Band bottom of a base-centred orthorhombic array of quantum dots with space group Cmcm

A particle in the infinite continuum has H = −∇²/(4π²) + V. The cell is spanned by perpendicular vectors of lengths 1, 0.8 and 1.25, with the extra translation (1/2, 1/2, 0). With centres in fractional coordinates, V = −1.5 in balls of radius 0.26 centred at (0, 0.45, 3/4) and (0, 0.55, 1/4); and V = 0 elsewhere. Bound its least energy E₀.

Bounds are rounded outwards (lower ones down, upper ones up), and each term in a sum's upper bound is rounded up. Percentage widths come from the printed numbers.

The balls fill f = 4×(4π/3)×0.26³ ≈ 0.294489 of the cell. So ⟨V⟩ ≈ −0.44173, its variance is σ² ≈ 0.4675, and −1.5 ≤ E₀ ≤ −0.441. Wave vectors are listed in the reciprocal basis, so exp(2πi G·r) is periodic for integers G = (h, j, l) with h + j even, and |G|² = h² + 1.5625j² + 0.64l². The ground state is periodic, and every wave but the constant has kinetic energy t = |G|² ≥ 0.64. Temple's bound fails, since 0.64 − 1.5 doesn't exceed ⟨V⟩. Capping all those t at 0.64 lowers H to 0.64 + V minus 0.64 times the projector on the constant. So E is a lower bound if 0.64 + V − E is positive, with harmonic mean at least 0.64. At E = −1.114 that mean is 1/(0.294489/0.254 + 0.705511/1.754) ≈ 0.6404.

The Fourier coefficients are V(G) = V f F S, where F = 3(sin x − x cos x)/x³ at x = 2π|G| × radius, and S is the mean of exp(−2πi G·r) over the centres. Let w sum |V(G)|² over a set of equivalent G, so that by Parseval the w total σ². Among the first shells, it vanishes for (0, 0, 1), (2, 0, 1) and (0, 0, 3). Off the constant, H ≥ t − 1.5, so by the Schur complement any E below −0.86 with Σ w/(t − 1.5 − E) ≤ ⟨V⟩ − E is a lower bound. Try E = −0.861, with F and w calculated from unrounded values:

G | count | t | x | F | S | w | w/(t − 0.639) ≤
(0, 0, 2) | 2 | 2.56 | 2.61 | 0.464 | −1 | 0.08401 | 0.0438
(1, 1, 0) | 4 | 2.5625 | 2.62 | 0.464 | −0.951 | 0.1517 | 0.0789
(1, 1, 1) | 8 | 3.2025 | 2.92 | 0.369 | 0.309 | 0.0203 | 0.0080
(2, 0, 0) | 2 | 4 | 3.27 | 0.268 | 1 | 0.02804 | 0.0084
(1, 1, 2) | 8 | 5.1225 | 3.70 | 0.155 | 0.951 | 0.03397 | 0.0076

The remaining 0.1495, or 32% of σ², has t ≥ 6.25 and adds at most 0.0267. The total, 0.1734, is under ⟨V⟩ − E ≥ 0.4192, so E₀ ≥ −0.861, which beats −1.114.

In real space, cut out a ball of radius 0.315 around each dot, with a free (Neumann) wall, which can only lower the energy. These don't overlap, and H ≥ 0 between them. At E = −0.903 the radial solution sin(qr)/r has q ≈ 4.855, no node, and u′/u ≈ −2.299 at r = 0.26. The outer solution, with decay rate 5.971 and no slope at the wall, has the lower value −2.305 there. Joined, they make a positive u with Hu ≥ Eu, so E₀ ≥ −0.903, which is no better than −0.861.

Now keep all waves below t = Λ, and write [g] for a function's matrix in them. Schur's bound subtracts ([V²] − [V]²)/(Λ − 1.5 − E) from [V]. Capping the kinetic energy at Λ replaces [V] by [1/(Λ + V − E)]⁻¹ − Λ + E, since a positive g is at least [1/g]⁻¹. Either way, E is a lower bound if t plus that matrix has no eigenvalue below E.

waves | Λ | Ritz (upper) | Schur | capped | width/(⟨V⟩ − E₀) | time
1 | 0.640 | −0.44 | −1.37 | −1.12 | 498% | 4 ms
17 | 4 | −0.546 | −0.639 | −0.618 | 53% | 5 ms
43 | 8.32 | −0.572 | −0.593 | −0.592 | 15% | 8 ms
157 | 17.6 | −0.5769 | −0.5826 | −0.5823 | 4.0% | 37 ms
399 | 33.3 | −0.5777 | −0.5801 | −0.5800 | 1.7% | 0.2 s
979 | 61.6 | −0.57817 | −0.57908 | −0.57907 | 0.66% | 2.4 s

So −0.57907 ≤ E₀ ≤ −0.57817. The table's percentages take ⟨V⟩ − E₀ as 0.13644. From 157 waves on, the width falls about as Λ^−1.4. The Ritz state has kinetic energy 0.15, and 49% of its weight in the balls, which fill 29%.

Second-order perturbation theory has Σw/t ≈ 0.0328 + 0.0592 + 0.0063 + 0.0070 + 0.0066, plus at most 0.0240. Its energy, in [−0.578, −0.553], is provably too high.

At other strengths:

V scaled by | ⟨V⟩ | capped, one wave | E₀ from 399 waves
−1 | 0.442 | 0.141 | [0.3416, 0.3434]
0.25 | −0.110 | −0.165 | [−0.1183, −0.1181]
1 | −0.442 | −1.114 | [−0.5800, −0.5777]
4 | −1.767 | −5.564 | [−3.857, −3.831]